Entropy of a four-state model with exclusions on the square lattice

Each site of the infinite square lattice is in one of the states a, b, c, d. Nearest neighbours may not form the pairs cc or dd, in either order. All allowed configurations have weight 1. Bound κ = lim Z^(1/N), where Z sums these weights on a rectangle of N sites with free boundaries. The entropy per site is ln κ.

Bounds are rounded outwards (lower ones down, upper ones up), and the gaps between them come from the printed numbers.

Let λₙ and μₙ be the growth factors of Z per row on an open strip and on a cylinder, with rows of n sites. Building Z column by column instead uses a matrix S that is symmetric, because the weights are mirror symmetric. Rayleigh's principle for S, with half of a strip as trial vector, gives κ^(n−m) ≥ λₙ/λₘ for odd m < n, and tr Sⁿ gives κⁿ ≤ μₙ for even n (Calkin–Wilf).

Each growth factor is the top eigenvalue of a transfer matrix T. Rows equivalent under spatial symmetry, exchanging c with d or exchanging a with b form one class, as do those joined by a slash, which continue alike. Entry (i, j) sums the weights of all rows of class j that can follow one of class i. Rows that are forbidden, or that nothing can follow, are left out.

Strip of 1, on a, c: T = [2 2; 2 1], so λ₁ = (3 + √17)/2 ≈ 3.5616.
Strip of 2, on aa/ab, ac, cd: T = [4 8 2; 4 6 1; 4 4 1] has the characteristic factor x³ − 11x² − 10x + 8, so λ₂ ≈ 11.791. Closing it changes nothing, so μ₂ = λ₂.
Strip of 3, on aaa/aab/aba, aac/abc, aca/acb, acd, cac, cad, cdc: T = [8 16 8 8 4 4 2; 8 12 8 6 2 2 1; 8 16 4 4 4 4 1; 8 12 4 4 2 2 1; 8 8 8 4 2 0 1; 8 8 8 4 0 2 0; 8 8 4 4 2 0 1] maps (47, 38, 39, 32, 31, 30, 27) to (1850, 1485, 1539, 1265, 1209, 1180, 1053), so 1209/31 ≤ λ₃ ≤ 1265/32. Numerically, λ₃ ≈ 39.278.
Cylinder of 3, on aaa/aab, aac/abc, acd: T = [8 24 12; 8 20 8; 8 16 6] has the characteristic factor x³ − 34x² − 88x + 64, so μ₃ ≈ 36.371.
Strip of 4, on aaaa/aaab/aaba/aabb/abab/abba, aaac/aabc/abac/abbc, aaca/aacb/abca/abcb, aacd/abcd, acac/acbc, acad/acbd, acda/acdb, acdc, caac/cabc, caad/cabd, cacd, cadc, cdcd: T = [16 32 32 16 16 16 8 8 8 8 8 8 2; 16 24 32 12 12 12 8 6 4 4 4 4 1; 16 32 24 12 12 12 4 4 8 8 6 6 1; 16 24 24 12 8 8 4 4 4 4 4 4 1; 16 24 24 8 12 8 4 4 4 4 4 2 1; 16 24 24 8 8 12 4 2 4 4 2 4 0; 16 32 16 8 8 8 4 4 8 8 4 4 1; 16 24 16 8 8 4 4 4 4 4 4 2 1; 16 16 32 8 8 8 8 4 4 0 0 4 0; 16 16 32 8 8 8 8 4 0 4 4 0 1; 16 16 24 8 8 4 4 4 0 4 4 0 1; 16 16 24 8 4 8 4 2 4 0 0 4 0; 16 16 16 8 8 0 4 4 0 4 4 0 1] maps (50, 40, 41, 34, 34, 33, 35, 29, 32, 32, 28, 27, 24) to (6520, 5238, 5398, 4444, 4390, 4302, 4556, 3794, 4192, 4220, 3620, 3530, 3160), so 4390/34 ≤ λ₄ ≤ 4220/32. Numerically, λ₄ ≈ 130.78.
Cylinder of 4, on aaaa/aaab/aabb/abab, aaac/aabc/abac, aacd/abcd, acac/acbc, acad/acbd, acdc, cdcd: T = [16 64 32 16 16 16 2; 16 56 24 12 12 10 1; 16 48 20 8 8 8 1; 16 48 16 12 8 8 1; 16 48 16 8 12 4 0; 16 40 16 8 4 8 1; 16 32 16 8 0 8 1] maps (40, 33, 28, 28, 27, 24, 21) to (4954, 4081, 3437, 3437, 3316, 2953, 2581), so 3437/28 ≤ μ₄ ≤ 4954/40. Numerically, μ₄ ≈ 123.37.

Each eigenvalue lies between a Rayleigh quotient and the largest ratio (Tv)ᵢ/vᵢ of a positive vector (Collatz–Wielandt), and what follows uses those enclosures unrounded, or the exact values. The table takes the best m, and gives the least gap so far in ln κ over the entropy, Δ ≈ 1.20 per site. The time at n = 5 includes finding μ₅.
n | m | κ ≥ | κ ≤ | gap/Δ | time
2 | 1 | 3.3105 | 3.4338 | 3.0% | <0.01 s
3 | 1 | 3.3208 | – | 2.8% | <0.01 s
4 | 3 | 3.3295 | 3.3328 | 0.083% | <0.01 s
5 | 3 | 3.3296 | – | 0.080% | 0.02 s
6 | 5 | 3.32966 | 3.32984 | 0.0045% | 0.09 s
7 | 5 | 3.32966 | – | 0.0045% | 0.07 s
8 | 7 | 3.329667 | 3.329679 | 0.00030% | 2 s
9 | 7 | 3.329667 | – | 0.00030% | 2 s

Parity matters here: λ₃/λ₂ = 3.3313 exceeds κ and μ₃^(1/3) = 3.313 is below κ. The trial vector may also weight the states a, b, c, d along each side of the strip: (6, 6, 5, 5) lifts √(λ₃/λ₁) from 3.320875 to 3.329610, and (9, 5, 6, 6) lifts √(λ₅/λ₃) from 3.329603 to 3.329665.

Altogether 3.329667 ≤ κ ≤ 3.329679, so 1.2028722 ≤ ln κ ≤ 1.2028760. With activities exp(∓0.005) for state a, μ₈ gives κ ≤ 3.324023 and κ ≤ 3.335362. By convexity, with κ ≥ 3.329667, its share ρ of the sites obeys 0.3393 ≤ ρ ≤ 0.3418.